Bound states of a network with four attractive vertices and three leads

The wires are BE, DF, HL, KL of length 1; BC, DG, EJ, FI of length 2; AB, AC, BD, FH, GJ, IK of length 3. Half-infinite leads start at D, E and H. A continuous ψ has the energy ∫ψ′² + Σαψ(vertex)², with α = −1 at I; α = −1/2 at A, F and J; α = 0 at D, E and H; α = 1 at C and G; α = 2 at K and L; α = 3 at B. Count the levels λ = −κ² below the continuum, and bound them.

Bounds on λ and κ are rounded outwards (lower ones down, upper ones up), and for the supersolution κ coth κℓ is rounded down and κ/sinh κℓ up. Percentages and factors come from the printed bounds, and are rounded up.

For given vertex values, named after the vertices, the least energy is approached with ψ linear on the wires and nearly constant on the leads:

A²/6 + 31B²/6 + 11C²/6 + 11D²/6 + 3E²/2 + 4F²/3 + 11G²/6 + 4H²/3 − I²/6 + J²/3 + 10K²/3 + 4L² − 2AB/3 − 2AC/3 − BC − 2BD/3 − 2BE − 2DF − DG − EJ − 2FH/3 − FI − 2GJ/3 − 2HL − 2IK/3 − 2KL
= (1/6)(A − 2B − 2C)² + (7/6)(C − B)² + (10/3)(B − D/10 − 3E/10)² + (6/5)(E − D/12 − 5J/12)² + (11/6)(G − 3D/11 − 2J/11)² + (17/264)(J − 35D/17)² + (47/34)(D − 34F/47)² + (86/141)(F − 47H/86 − 141I/172)² + (99/86)(H − 47I/198 − 86L/99)² − (127/198)(I + 66K/127 + 47L/127)² + (1336/381)(K − L/4)² + 3L².

With one negative square, there is exactly one negative level.

Cutting every wire at its midpoint lowers all levels, and forcing ψ = 0 at a vertex's neighbours raises the lowest. Either way, each attractive vertex is left at the centre of a star, whose κ solves one equation.

vertex | cut star | pinned star
A | κ[2 tanh(3κ/2)] = 1/2, κ ≤ 0.436 | unbound: Σ1/ℓ = 2/3 ≥ 1/2
F | κ[tanh(κ/2) + tanh(κ) + tanh(3κ/2)] = 1/2, κ ≤ 0.426 | unbound: Σ1/ℓ = 11/6 ≥ 1/2
I | κ[tanh(κ) + tanh(3κ/2)] = 1, κ ≤ 0.714 | κ[coth(2κ) + coth(3κ)] = 1, κ ≥ 0.323
J | κ[tanh(κ) + tanh(3κ/2)] = 1/2, κ ≤ 0.475 | unbound: Σ1/ℓ = 5/6 ≥ 1/2

So −0.510 ≤ λ₁ ≤ −0.104.

For given vertex values, the least energy plus κ²∫ψ² is a quadratic form. Its matrix Q has the diagonal α + κ×(leads) + Σκ coth κℓ and the off-diagonals −κ/sinh κℓ. At κ = 0.47, (κ coth κℓ, κ/sinh κℓ) is (1.072, 0.965) for ℓ = 1; (0.639, 0.434) for ℓ = 2; (0.529, 0.245) for ℓ = 3. Rounded down and applied to (1, 1, 1, 7, 1, 17, 2, 3, 50, 2, 4, 2), Q gives

A: 0.558×1 − 0.245×(1 + 1) = 0.068
B: 5.769×1 − 0.245×(1 + 7) − 0.434×1 − 0.965×1 = 2.41
C: 2.168×1 − 0.245×1 − 0.434×1 = 1.489
D: 2.710×7 − 0.245×1 − 0.965×17 − 0.434×2 = 1.452
E: 2.181×1 − 0.965×1 − 0.434×2 = 0.348
F: 1.740×17 − 0.965×7 − 0.245×3 − 0.434×50 = 0.39
G: 2.168×2 − 0.434×7 − 0.245×2 = 0.808
H: 2.071×3 − 0.245×17 − 0.965×2 = 0.118
I: 0.168×50 − 0.434×17 − 0.245×4 = 0.042
J: 0.668×2 − 0.434×1 − 0.245×2 = 0.412
K: 3.601×4 − 0.245×50 − 0.965×2 = 0.224
L: 4.144×2 − 0.965×(3 + 4) = 1.533

Such a positive vector with no negative row (a supersolution) makes Q positive semidefinite, so λ₁ ≥ −0.2209. In general Q has one negative pivot for each level below −κ². Take the pivots from A to L.

At κ = 0.464 they are 0.550, 5.65, 2.00, 2.68, 2.00, 1.38, 2.07, 2.02, 0.020, 0.534, 0.607, 0.294, and at 0.463 the negative one is L's −3.0, so −0.21530 ≤ λ₁ ≤ −0.21436.

Against that upper bound, κ² of the deepest cut star overstates the binding energy by at most a factor of 2.4, and the supersolution, with κ set just above the numerical ground state's, overstates it by at most 3.1%.

With R the inverse of the zero-energy form's matrix, changing one α by −1/Rᵥᵥ makes that form singular, and a level passes through zero.

vertex | α | Rᵥᵥ | the count becomes
A | −1/2 | 21.69 | 2 for α < about −0.546
B | 3 | 128/167 | 2 for α < 217/128 ≈ 1.70
C | 1 | 1.624 | 2 for α < about 0.384
D | 0 | 170/167 | 2 for α < −167/170 ≈ −0.982
E | 0 | 740/167 | 2 for α < −167/740 ≈ −0.226
F | −1/2 | 94/167 | 2 for α < −107/47 ≈ −2.28
G | 1 | 248/167 | 2 for α < 81/248 ≈ 0.327
H | 0 | 0.9727 | 2 for α < about −1.03
I | −1 | −1.399 | 0 for α ≥ about −0.285
J | −1/2 | 19.84 | 2 for α < about −0.550
K | 2 | 0.3060 | 2 for α < about −1.27
L | 2 | 1/3 | 2 for α < −1